Order of two Bloch levels at Γ in a simple cubic lattice with space group Pn3̄m

A particle in the infinite continuum has H = −∇² + V, with

V = 2 C₁ + 2.5 C₂
C₁ = cos 2x + cos 2y + cos 2z
C₂ = sin 2x sin 2y cos z + cyclic

Lengths are in units of a/2π and energies of (2πħ/a)²/2m, for a cube of side a. Reciprocal vectors G = (h, j, l) have integer entries, and |G|² = h² + j² + l².

At Bloch vector k = (0, 0, 0), sector A is even under (x, y, z) → (y, x, z), and odd under (y + π, z + π, −x). Sector B is odd under (−z + π, y, −x + π), (−x, y + π, z + π) and (x + π, −y, z + π). Bound their lowest levels, E_A and E_B, and Δ = E_B − E_A. “+ cyclic” adds the two images, under x → y → z → x, of all the terms before it in its sum.

Bounds are rounded outwards (lower ones down, upper ones up). Percentages, and bounds on Δ for this V, come from the printed numbers.

Term by term V ≥ −(2×3 + 2.5×3) = −13.5, and subdividing the cell proves V ≥ v = −6.01.

Sector A has symmetrized waves of kinetic energy 1, 3, 5, …, of which 13 are needed.

function | kinetic energy t | mean square
f₁ = sin x + sin y + sin z | 1 | 3/2
f₂ = cos 2x sin y + cos 2x sin z + cyclic | 5 | 3/2
f₃ = sin 2x cos y cos z + cyclic | 6 | 3/8
f₄ = sin 3x + sin 3y + sin 3z | 9 | 3/2
f₅ = cos 2x cos 2y sin z + cyclic | 9 | 3/8
f₆ = sin 2x sin 2y sin 2z | 12 | 1/8
f₇ = sin 3x cos 2y + sin 3x cos 2z + cyclic | 13 | 3/2
f₈ = cos 3x sin 2y cos z + cos 3x cos y sin 2z + cyclic | 14 | 3/4
f₉ = cos 4x sin y + cos 4x sin z + cyclic | 17 | 3/2
f₁₀ = sin 4x cos y cos z + cyclic | 18 | 3/8
f₁₁ = cos 3x cos 3y sin 2z + cyclic | 22 | 3/8
f₁₂ = sin 4x sin 2y sin 2z + cyclic | 24 | 3/8
f₁₃ = sin 4x cos 3y cos z + sin 4x cos y cos 3z + cyclic | 26 | 3/4

C₁f₁ = −(1/2) f₁ + f₂ + (1/2) f₄
C₂f₁ = f₃ + (3/2) f₆ − (1/2) f₈
Vf₁ = −f₁ + 2 f₂ + 2.5 f₃ + f₄ + 3.75 f₆ − 1.25 f₈
C₁f₂ = f₁ − (1/2) f₂ + 2 f₅ + (1/2) f₇ + (1/2) f₉
C₂f₂ = (1/2) f₃ + (1/2) f₁₀ − (1/2) f₁₁ + (1/2) f₁₂ − (1/4) f₁₃
Vf₂ = 2 f₁ − f₂ + 1.25 f₃ + 4 f₅ + f₇ + f₉ + 1.25 f₁₀ − 1.25 f₁₁ + 1.25 f₁₂ − 0.625 f₁₃

So f₁ has energy θ = 1 − 1 = 0, and squared couplings (after normalization) w₂ = 2² = 4, w₃ = 2.5²/4 = 1.5625, w₄ = 1² = 1, w₆ = 3.75²/12 = 1.171875 and w₈ = 1.25²/2 = 0.78125. Orthogonal to f₁ and f₂, H ≥ t + v ≥ 3 − 6.01 = −3.01. So E = −3.02 is a lower bound if the Schur complement of H − E on f₁ and f₂ is nonnegative. Each other function lowers that by at most the product of its couplings over t + v − E, which leaves 3/2 × [[a, b], [b, c]], with
a = 3.02 − 1.5625/3.01 − 1/6.01 − 1.171875/9.01 − 0.78125/11.01 ≥ 2.133
c = 7.02 − 0.390625/3.01 − 4/6.01 − 1/10.01 − 1/14.01 − 0.390625/15.01 − 0.390625/19.01 − 0.390625/21.01 − 0.1953125/23.01 ≥ 5.979
|b| = |2 − 0.78125/3.01| ≤ 1.741
As a > 0 and ac ≥ b², E_A ≥ −3.02. From above, f₁ + u f₂ has energy (4 u + 4 u²)/(1 + u²), and u = −0.41 gives E_A ≤ −0.82.

Sector B starts at t = 1, 5, 5, …, of which 13 are needed.

function | t | mean square
g₁ = sin x − sin z | 1 | 1
g₂ = cos 2x sin z − sin x cos 2z | 5 | 1/2
g₃ = sin x cos 2y − cos 2y sin z | 5 | 1/2
g₄ = sin 2x cos y cos z − cos x cos y sin 2z | 6 | 1/4
g₅ = sin 3x − sin 3z | 9 | 1
g₆ = cos 2x cos 2y sin z − sin x cos 2y cos 2z | 9 | 1/4
g₇ = sin 3x cos 2z − cos 2x sin 3z | 13 | 1/2
g₈ = cos 3x sin 2y cos z − cos x sin 2y cos 3z | 14 | 1/4
g₉ = cos 3x cos y sin 2z − sin 2x cos y cos 3z | 14 | 1/4
g₁₀ = cos 4x sin z − sin x cos 4z | 17 | 1/2
g₁₁ = sin 4x cos y cos z − cos x cos y sin 4z | 18 | 1/4
g₁₂ = sin 4x sin 2y sin 2z − sin 2x sin 2y sin 4z | 24 | 1/4
g₁₃ = sin 4x cos y cos 3z − cos 3x cos y sin 4z | 26 | 1/4

C₁g₁ = −(1/2) g₁ − g₂ + g₃ + (1/2) g₅
C₂g₁ = −(1/2) g₄ − (1/2) g₈ − (1/2) g₉
Vg₁ = −g₁ − 2 g₂ + 2 g₃ − 1.25 g₄ + g₅ − 1.25 g₈ − 1.25 g₉
C₁g₂ = −(1/2) g₁ − (1/2) g₂ + g₆ − (1/2) g₇ + (1/2) g₁₀
C₂g₂ = (1/2) g₈ + (1/4) g₁₁ + (1/4) g₁₂ − (1/4) g₁₃
Vg₂ = −g₁ − g₂ + 2 g₆ − g₇ + 1.25 g₈ + g₁₀ + 0.625 g₁₁ + 0.625 g₁₂ − 0.625 g₁₃

Here θ = 1 − 1 = 0, and w₂ = 2²/2 = 2, w₃ = 2²/2 = 2, w₄ = 1.25²/4 = 0.390625, w₅ = 1² = 1, w₈ = 1.25²/4 = 0.390625 and w₉ = 1.25²/4 = 0.390625. Keeping g₁ and g₂, with E = −2.31 below 5 − 6.01:
a = 2.31 − 2/1.3 − 0.390625/2.3 − 1/5.3 − 0.78125/10.3 ≥ 0.337
c = 3.155 − 1/5.3 − 0.5/9.3 − 0.390625/10.3 − 0.5/13.3 − (25/256)/14.3 − (25/256)/20.3 − (25/256)/22.3 ≥ 2.821
|b| = |−1 + 0.390625/10.3| ≤ 0.963
As a > 0 and ac ≥ b², E_B ≥ −2.31. From above, g₁ + u g₂ has energy (−2 u + 2 u²)/(1 + 0.5 u²), and u = 0.45 gives E_B ≤ −0.44.

So far −1.49 ≤ Δ ≤ 2.58, which leaves the order open. Now let P project on a sector's n functions of least kinetic energy, listed above or not. Ritz's upper bound ignores the rest. Schur's lower bound keeps the couplings to them, but lowers V to −6.01 among them. Aronszajn's lowers W = V + 6.01 ≥ 0 to WP(PWP)⁻¹PW, and also bounds the second level, which Temple's inequality needs.

sector | n | Ritz (upper) | Schur | Aronszajn | Temple | (upper − best lower)/splitting | time
A | 1 | 0.00 | −3.02 | −3.02 | no bound | 1875% | 4 ms
A | 3 | −0.82 | −1.92 | −1.69 | −20.77 | 540% | 4 ms
A | 7 | −1.05 | −1.35 | −1.31 | −4.95 | 161% | 5 ms
A | 16 | −1.212 | −1.228 | −1.227 | −1.562 | 9.3% | 5 ms
A | 36 | −1.223554 | −1.223657 | −1.223654 | −1.228599 | 0.062% | 8 ms
A | 80 | −1.22364238 | −1.22364270 | −1.22364271 | −1.22367006 | 0.00020% | 15 ms
B | 1 | 0.00 | −2.73 | −2.19 | no bound | 1360% | 4 ms
B | 4 | −0.82 | −1.39 | −1.31 | −3.39 | 304% | 4 ms
B | 11 | −1.024 | −1.086 | −1.083 | −1.165 | 37% | 4 ms
B | 25 | −1.0605 | −1.0632 | −1.0631 | −1.0726 | 1.6% | 5 ms
B | 56 | −1.062524 | −1.062572 | −1.062571 | −1.062903 | 0.029% | 13 ms
B | 127 | −1.06256457 | −1.06256468 | −1.06256469 | −1.06256596 | 6.8×10⁻⁵% | 39 ms

Hence 0.16107770 ≤ Δ ≤ 0.16107813, and A is lower. Among all the levels at this k (uncertified), E_A is band 2 and E_B is shared by bands 3 and 4.

First-order perturbation theory gives Δ = 0, missing the splitting. Second order gives 0 − 4/4 − 1.5625/5 − 1/8 − 1.171875/11 − 0.78125/13 ≈ −1.6041 for A, which is provably too low, by about 236% of |Δ|. For B it gives 0 − 4/4 − 0.390625/5 − 1/8 − 0.78125/13 ≈ −1.2632, which is provably too low, by about 125% of |Δ|.

With λV in place of V, the two unrounded second-order sums predict Δ ≈ 0.3409 λ².

λ | predicted | certified Δ
−1 | 0.341 | [0.590, 0.591]
0.25 | 0.0213 | [0.0174, 0.0175]
0.5 | 0.0852 | [0.0573, 0.0574]
1 | 0.341 | [0.161, 0.162]
2 | 1.36 | [0.371, 0.372]
4 | 5.45 | [0.666, 0.667]